A rotating quantum dot: 5 spin-polarized electrons with angular momentum 14 at coupling 1/4

In the 2D continuum and in oscillator units, 5 spin-polarized electrons have H = Σ (pᵢ² + rᵢ²)/2 + Σ 1/(4rᵢⱼ), with ten pairs. Bound the lowest energy E with total angular momentum 14.

Final and intermediate bounds are rounded outwards (lower ones down, upper ones up), with their coefficients rounded in the safe direction. Gaps come from the printed bounds.

1. No repulsion. Angular momentum 14 takes at least 14 quanta, so E ≥ 14 + 5 = 19.

2. A tangent. 1/r is convex in r², so 1/r ≥ 3/(2d) − r²/(2d³) for any d > 0, which leaves a solvable oscillator. The sum of rᵢⱼ² is the particle number times the sum of squared distances from the centre of mass, so only the relative modes soften, to a frequency Ω. Here Ω² = 1 − 1.25/d³ and the constant is 3.75/d. The 14 quanta cost 1 each in the centre of mass and Ω < 1 otherwise, so with zero-point motion the oscillators give at least 1 + 18Ω. At and near the optimized d:
d = 2.7: Ω = √(1 − 1.25/2.7³) ≥ 0.9677 and E ≥ 1 + 18·0.9677 + 3.75/2.7 ≥ 19.8074
d = 3: Ω = √(1 − 1.25/3³) ≥ 0.9765 and E ≥ 1 + 18·0.9765 + 3.75/3 = 19.827
d = 3.8: Ω = √(1 − 1.25/3.8³) ≥ 0.9885 and E ≥ 1 + 18·0.9885 + 3.75/3.8 ≥ 19.7798

3. The hyperradius. With ρ² = Σ rᵢⱼ²/5, convexity bounds the repulsion by g/ρ, where g = (1/4)·10^(3/2)/√5 ≥ 3.5355. States with exactly 14 quanta have densities ρʲexp(−ρ²) with j ≤ 35, so ⟨ρ⟩ ≤ Γ(37/2)/Γ(18) ≤ 4.2133, and the others lie at least 2 higher. By Bazley's projection, E ≥ 19 + min(3.5355/4.2133, 2) ≥ 19.8391.

4. A determinant. Fill the unit oscillator's orbitals, labelled by right and left circular quanta: (0,0) (2,0) (3,0) (4,0) (5,0) for all spins parallel. The pair distribution follows from the form factors ⟨a|e^(ik·r)|b⟩, quoted without e^(−x/2), where x = k²/2. Each mode contributes the Laguerre polynomial Lₙ(y) on the diagonal, and the squared modulus (m!/n!)y^(n−m)[Lₘ^(n−m)(y)]² between m < n quanta, with y = x/2. The squared form factors between different orbitals are x²/8 for (0,0)(2,0); x³/48 for (0,0)(3,0); x⁴/384 for (0,0)(4,0); x⁵/3840 for (0,0)(5,0); 3x/2 − 3x²/2 + x³/2 − x⁴/16 + x⁵/384 for (2,0)(3,0); 3x²/4 − x³/2 + 11x⁴/96 − x⁵/96 + x⁶/3072 for (2,0)(4,0); 5x³/24 − 5x⁴/48 + 7x⁵/384 − x⁶/768 + x⁷/30720 for (2,0)(5,0); 2x − 3x² + 13x³/8 − 19x⁴/48 + 3x⁵/64 − x⁶/384 + x⁷/18432 for (3,0)(4,0); 5x²/4 − 5x³/4 + 15x⁴/32 − x⁵/12 + 23x⁶/3072 − x⁷/3072 + x⁸/184320 for (3,0)(5,0); 5x/2 − 5x² + 15x³/4 − 65x⁴/48 + 101x⁵/384 − 11x⁶/384 + x⁷/576 − x⁸/18432 + x⁹/1474560 for (4,0)(5,0).
The diagonal form factors sum to 5 − 7x + 5x²/2 − 5x³/16 + x⁴/64 − x⁵/3840, whose square is 25 − 70x + 74x² − 305x³/8 + 345x⁴/32 − 685x⁵/384 + 689x⁶/3840 − 17x⁷/1536 + 5x⁸/12288 − x⁹/122880 + x¹⁰/14745600.
Exchange removes the sum of all squared moduli, 5 − 2x + 15x²/4 − 61x³/24 + 209x⁴/192 − 101x⁵/384 + 5x⁶/128 − 9x⁷/2560 + 23x⁸/122880 − x⁹/184320 + x¹⁰/14745600.
Halving the rest, Σ⟨e^(ik·rᵢⱼ)⟩ = (10 − 34x + 281x²/8 − 427x³/24 + 1861x⁴/384 − 73x⁵/96 + 539x⁶/7680 − 29x⁷/7680 + 9x⁸/81920 − x⁹/737280)e^(−x). By Fourier transformation, xʲe^(−x) adds to ⟨rˢ⟩ the Gaussian's value times (−s/2)(1 − s/2)…(j − 1 − s/2).
In Σ⟨1/rᵢⱼ⟩ the powers of x count as 1, 1/2, 3/4, 15/8, … times √(π/2), which gives (10 − 17 + 843/32 − 2135/64 + 65135/2048 − 22995/1024 + 373527/32768 − 261261/65536 + 3648645/4194304 − 765765/8388608)·√(π/2) ≤ 4.4164.
Its centre of mass isn't in the ground state, so the determinant is kept whole, with the oscillator energy 19, half of it kinetic.

5. The upper bound. Stretching that state by t gives ⟨H⟩ ≤ 19/(2t²) + 19t²/2 + 1.1041/t. At t = 1.014, E ≤ 20.0963.

Result: 19.8391 ≤ E ≤ 20.0963. Relative to the trial energy's rise above step 1, 1.0963, the gaps are 24.6% (tangent) and 23.5% (hyperradius).

The single tangent and the same determinant at other couplings, with gaps relative to the upper bound's rise above 19:
Coupling 0.05: 19.16647 ≤ 1 + 18·√(1 − 0.25/3³) + 0.75/3 ≤ E ≤ (19/2)(1.003² + 1/1.003²) + 0.22082/1.003 ≤ 19.22051, a gap of 24.5%
Coupling 0.15: 19.4982 ≤ 1 + 18·√(1 − 0.75/3³) + 2.25/3 ≤ E ≤ (19/2)(1.01² + 1/1.01²) + 0.66246/1.01 ≤ 19.6597, a gap of 24.5%
Coupling 0.375: 20.2393 ≤ 1 + 18·√(1 − 1.875/3.05³) + 5.625/3.05 ≤ E ≤ (19/2)(1.02² + 1/1.02²) + 1.65615/1.02 ≤ 20.6386, a gap of 24.4%
Coupling 0.625: 21.0539 ≤ 1 + 18·√(1 − 3.125/3.1³) + 9.375/3.1 ≤ E ≤ (19/2)(1.036² + 1/1.036²) + 2.76025/1.036 ≤ 21.7119, a gap of 24.3%
Coupling 1.25: 23.052 ≤ 1 + 18·√(1 − 6.25/3.2³) + 18.75/3.2 ≤ E ≤ (19/2)(1.07² + 1/1.07²) + 5.5205/1.07 ≤ 24.334, a gap of 24.0%